Rydberg blockade on a 16-site patch of the triangular lattice, at detuning Δ = 3

16 atoms sit on a triangular grid of spacing 1 (dots are empty):
 .   .   .   .   1
   .   .   .   2
 3   4   5   6   7
   .   8   9   .
10  11  12  13  14
   .   .   .  15
 .   .   .   .  16
A radius of 1.3 blockades 23 pairs: 1–2, 2–6, 2–7, 3–4, 4–5, 4–8, 5–6, 5–8, 5–9, 6–7, 6–9, 8–9, 8–11, 8–12, 9–12, 9–13, 10–11, 11–12, 12–13, 13–14, 13–15, 14–15, 15–16. No such pair may be doubly excited. In units of half the Rabi frequency, H = −Σ σˣᵢ − Δk on the allowed configurations, where k counts excited atoms and Δ = 3. Bound the lowest energy E₀.

Bounds, including those on Hψ/ψ, ⟨k⟩ and the cliques' levels, are rounded outwards (lower ones down, upper ones up). Widths come from the printed bounds.

Keeping the blockade only inside the cliques {1}, {2,6,7}, {3,4}, {5}, {8,9,12}, {10,11}, {13,14,15}, {16} enlarges the space, which can only lower the energy. Each clique is then a superatom whose drive grows as √size, with lowest level −(3 + √(9 + 4×3))/2 > −3.792, −(3 + √(9 + 4×2))/2 > −3.562 and −(3 + √(9 + 4×1))/2 > −3.303, so E₀ ≥ −3×3.792 − 2×3.562 − 3×3.303 = −28.409.

Off-diagonal elements are ≤ 0, so E₀ ≥ min Hψ/ψ for any ψ > 0 (Barta). The N(k) configurations with k excitations leave at most F(k) atoms free to be excited. Take ψ = 1.78ᵏ. Then Hψ/ψ (last column) is lowest for an excited set that leaves the most free:
k | N | such a set | its free atoms | F | −k/1.78 − 3k − 1.78F ≥
0 | 1 | {} | {1…16} | 16 | −28.48
1 | 16 | {1} | {3…16} | 14 | −28.49
2 | 97 | {1,3} | {5…16} | 12 | −28.49
3 | 288 | {1,3,7} | {5,8…16} | 10 | −28.49
4 | 448 | {1,3,7,10} | {5,8,9,12…16} | 8 | −28.49
5 | 363 | {1,3,7,10,16} | {5,8,9,12,13,14} | 6 | −28.49
6 | 144 | {1,3,7,10,14,16} | {5,8,9,12} | 4 | −28.5
7 | 24 | {1,3,5,7,10,12,14} | {16} | 1 | −26.72
8 | 1 | {1,3,5,7,10,12,14,16} | {} | 0 | −28.5
So this ψ gives E₀ ≥ −28.50. From above, ψ = 7ᵏ weights the rows by N×49ᵏ, mostly k = 6 (3.9%), k = 7 (31.5%) and k = 8 (64.4%). The unrounded weights give ⟨k⟩ ≥ 7.601, so E₀ ≤ −(3 + 2/7)⟨k⟩ ≤ −24.97.

Now let ψ be any function of k. Barta gives E₀ ≥ −27.76 if every ratio r(k) = ψ(k+1)/ψ(k) has F(k)r(k) ≤ 27.76 − 3k − k/r(k−1). Rounding each down:
  r(0) = 27.76/16 → 1.735
  r(1) = (27.76 − 3 − 1/1.735)/14 → 1.727
  r(2) = (27.76 − 6 − 2/1.727)/12 → 1.716
  r(3) = (27.76 − 9 − 3/1.716)/10 → 1.701
  r(4) = (27.76 − 12 − 4/1.701)/8 → 1.676
  r(5) = (27.76 − 15 − 5/1.676)/6 → 1.629
  r(6) = (27.76 − 18 − 6/1.629)/4 → 1.519
  r(7) = (27.76 − 21 − 7/1.519)/1 → 2.151
and finally 27.76 − 24 − 8/2.151 ≈ 0.041 ≥ 0. This is a tridiagonal eigenproblem with squared off-diagonals (k+1)F(k) = 16, 28, 36, 40, 40, 36, 28, 8. Rayleigh's upper bound replaces F(k) by its mean (k+1)N(k+1)/N(k), giving 16, 2²×97/16 ≈ 24.3, 3²×288/97 ≈ 26.7, 4²×448/288 ≈ 24.9, 5²×363/448 ≈ 20.3, 6²×144/363 ≈ 14.3, 7²×24/144 ≈ 8.17, 8²×1/24 ≈ 2.67.

Or each excited atom brings its own factor:
atoms | neighbours | factor | true occupation ≈
1, 16 | 1: {2} | 3.06 | 0.91
3, 10 | 3: {4} | 2.73 | 0.91
7, 14 | 7: {2,6} | 2.72 | 0.91
2, 15 | 2: {1,6,7} | 0.27 | 0.001
4, 11 | 4: {3,5,8} | 0.67 | 0.001
5, 12 | 5: {4,6,8,9} | 2.65 | 0.91
6, 13 | 6: {2,5,7,9} | 0.67 | 0.001
8 | 8: {4,5,9,11,12} | 0.67 | 0.001
9 | 9: {5,6,8,12,13} | 0.67 | 0.001
Of the 1382 configurations, none is worse than the first of these three:
  {2,3,5,10,12,15} excited, none free: −18 − 2/0.27 − 2/2.73 − 2/2.65 ≥ −26.895
  {1,3,5,7,10,12,15} excited, none free: −21 − 1/3.06 − 2/2.73 − 2/2.65 − 1/2.72 − 1/0.27 ≥ −26.886
  {2,4,9,11,15} excited, none free: −15 − 2/0.27 − 3/0.67 ≥ −26.886
So E₀ ≥ −26.895, against −28.50 with one factor.

Barta's and Rayleigh's bounds, each optimized separately, with parameters counted after symmetry and widths relative to the 2.4394 that driving provably gains below −24:
  ψ(k), from the two tridiagonal eigenvalues (8 parameters): [−27.7506, −25.0564], 110%
  a factor per excited atom (9 parameters): [−26.8756, −26.4386], 18%
  × a function of k (16 parameters): [−26.5917, −26.4387], 6.3%
  × a factor per free atom (22 parameters, 0.5 s): [−26.4454, −26.4394], 0.25%
  × pair factors at distance 2 in the blockade graph (34 parameters, 1 s): [−26.4422, −26.4394], 0.11%
  eigenvector (all 1382 configurations): [−26.4395, −26.4394]

Eigenvectors also give E₀ ≥ −24.6257 at Δ = 2.75 and −28.2769 at 3.25. By concavity in Δ, the ground state's ⟨k⟩ lies between 4(26.4394 − 24.6257) = 7.2548 and 4(28.2769 − 26.4394) = 7.35. So a measurement finds the one maximum independent set with probability ≥ ⟨k⟩ − 7 ≥ 0.2548 (numerically 0.49).